A ground-state bootstrap for a spin-½ chain with XIZ, ZIX, XX and YY terms

Each site n ∈ ℤ has a spin ½, with Pauli matrices Xₙ, Yₙ, Zₙ, and

H = Σₙ [−XₙZₙ₊₂ − ZₙXₙ₊₂ − 0.75 XₙXₙ₊₁ − YₙYₙ₊₁].

Without a trial state, bound ⟨XₙZₙ₊₁⟩ and the energy per site, e, in every translation-invariant ground state.

Bounds are rounded outwards (lower ones down, upper ones up). Widths and percentages come from the printed bounds.

A ground state is stationary and no local operator A can lower its energy, so ⟨[H, A]⟩ = 0 and ⟨A†[H, A]⟩ ≥ 0. Here

[H, Xₙ] = 2i(Yₙ₋₁Zₙ + ZₙYₙ₊₁ − Xₙ₋₂Yₙ − YₙXₙ₊₂),
[H, Yₙ] = 2i(−0.75Xₙ₋₁Zₙ − 0.75ZₙXₙ₊₁ + Xₙ₋₂Xₙ − Zₙ₋₂Zₙ + XₙXₙ₊₂ − ZₙZₙ₊₂),
[H, Zₙ] = 2i(0.75Xₙ₋₁Yₙ − Yₙ₋₁Xₙ − XₙYₙ₊₁ + 0.75YₙXₙ₊₁ + Zₙ₋₂Yₙ + YₙZₙ₊₂).

A semidefinite program over locally translation-invariant density matrices on four spins gives only ⟨XₙZₙ₊₁⟩ ≥ −0.708. Each line adds one equation, or the real part of one inequality, rescaled and with its strings translated to the origin. It was picked for its gain and brevity, from up to 12 violated ones tried at that step. Its value at the previous optimum and the program's new bound follow. Any last steps that gained almost nothing are left out.
- A = 2X₁ + X₂ − 2iZ₁Y₂: ⟨2X₁X₂ + 4X₁Z₂ + 18Y₁Y₂ − 4Z₁Z₂ + 17X₁Z₃ − 8Y₁Y₃ + 17Z₁X₃ + 4Z₁X₄⟩ ≥ 8 (was −2.83), and now ⟨XₙZₙ₊₁⟩ ≥ −0.702.
- A = Y₁: ⟨3X₁Z₂ + 3Z₁X₂ − 8X₁X₃ + 8Z₁Z₃⟩ = 0 (was −3.92), and now ⟨XₙZₙ₊₁⟩ ≥ −0.615.
- A = 2Z₁ + X₂ + iX₁Y₂: ⟨11X₁X₂ + 8X₁Z₂ + 24Y₁Y₂ − 4Z₁X₂ + 6Z₁Z₂ + 16X₁Z₃ − 8Y₁Y₃ + 16Z₁X₃ − 4X₁X₄⟩ ≥ 8 (was 2.52), and now ⟨XₙZₙ₊₁⟩ ≥ −0.595.

Starting afresh from ⟨XₙZₙ₊₁⟩ ≤ 0.708:
- A = Y₁ + iZ₁X₂: ⟨6X₁X₂ − 4X₁Z₂ + 4Y₁Y₂ − 3X₁X₃ + 8X₁Z₃ + 8Z₁X₃ − 4Z₁X₄⟩ ≥ 3 (was −2.83), and now ⟨XₙZₙ₊₁⟩ ≤ 0.684.
- A = Y₁: ⟨3X₁Z₂ + 3Z₁X₂ − 8X₁X₃ + 8Z₁Z₃⟩ = 0 (was 2.01), and now ⟨XₙZₙ₊₁⟩ ≤ 0.633.
- A = 2Z₁ − 2X₂ − iY₁X₂: ⟨15X₁X₂ − 21X₁Z₂ + 36Y₁Y₂ + 3Z₁X₂ + 8Z₁Z₂ − 14X₁X₃ + 22X₁Z₃ + 22Z₁X₃ + 8Z₁Z₃ − 8Z₁X₄⟩ ≥ 6 (was −2.77), and now ⟨XₙZₙ₊₁⟩ ≤ 0.608.

Starting afresh from e ≤ 2.328:
- A = X₁ − 2iZ₁Y₂: ⟨6X₁X₂ + 10Y₁Y₂ + 13X₁Z₃ − 4Y₁Y₃ + 13Z₁X₃⟩ ≥ 4 (was −31.68), and now e ≤ 0.035.
- A = 2X₁Z₂ + 2Z₁X₂ + Z₁Z₂: ⟨27X₁X₂ + 36Y₁Y₂ − 12Z₁Z₂ − 16X₁X₃ + 36X₁Z₃ + 32Y₁Y₃ + 36Z₁X₃ − 16Z₁Z₃⟩ ≥ 0 (was −44.50), and now e ≤ 0.001.
- A = 2X₁Z₂ + 2Z₁X₂ − Z₁Z₂: ⟨27X₁X₂ + 36Y₁Y₂ − 12Z₁Z₂ + 16X₁X₃ + 36X₁Z₃ + 32Y₁Y₃ + 36Z₁X₃ + 16Z₁Z₃⟩ ≥ 0 (was −64.00), and now e ≤ −0.053.

The state may be averaged over complex conjugation and over the Pauli strings that commute with H, which settles many equations. With the remaining ones that fit the window (for single strings A within it), and the inequalities of all A on k adjacent spins, the bounds are as follows. Widths are those of e, relative to the estimate |e| ≈ 1.68319 from the trial state below.

spins | k | equations | ⟨XₙZₙ₊₁⟩ | e | width / |e| | time
3 | 1 | 1 | −0.633 to 0.649 | −2.275 to 0.001 | 135% | 0.07 s
4 | 2 | 1 | −0.561 to 0.557 | −2.275 to −0.569 | 101% | 0.08 s
5 | 3 | 14 | −0.381 to 0.492 | −1.790 to −0.866 | 55% | 0.5 s
6 | 3 | 42 | −0.307 to 0.445 | −1.763 to −0.881 | 52% | 6 s

A matrix-product state of bond dimension 32 has ⟨XₙZₙ₊₁⟩ = 0.3843 and proves e ≤ −1.68319. On six spins:

conditions | ⟨XₙZₙ₊₁⟩
equations only | −0.573 to 0.585
equations, k = 1 | −0.535 to 0.554
equations, k = 2 | −0.466 to 0.487
equations, k = 3 | −0.307 to 0.445
e ≤ −1.68319 only | −0.039 to 0.510
equations, k = 3, e ≤ −1.68319 | 0.131 to 0.424

The interval from commutators, of width 0.752, is 1.4 times wider than the one from the trial energy, of width 0.549. On six spins positivity alone gives e ≥ −1.763, and commutators add nothing to these digits. Without a trial state, the best bounds are −0.307 ≤ ⟨XₙZₙ₊₁⟩ ≤ 0.445 and −1.763 ≤ e ≤ −0.881. They come from the first table's row for six spins. The programs' certificates are not printed.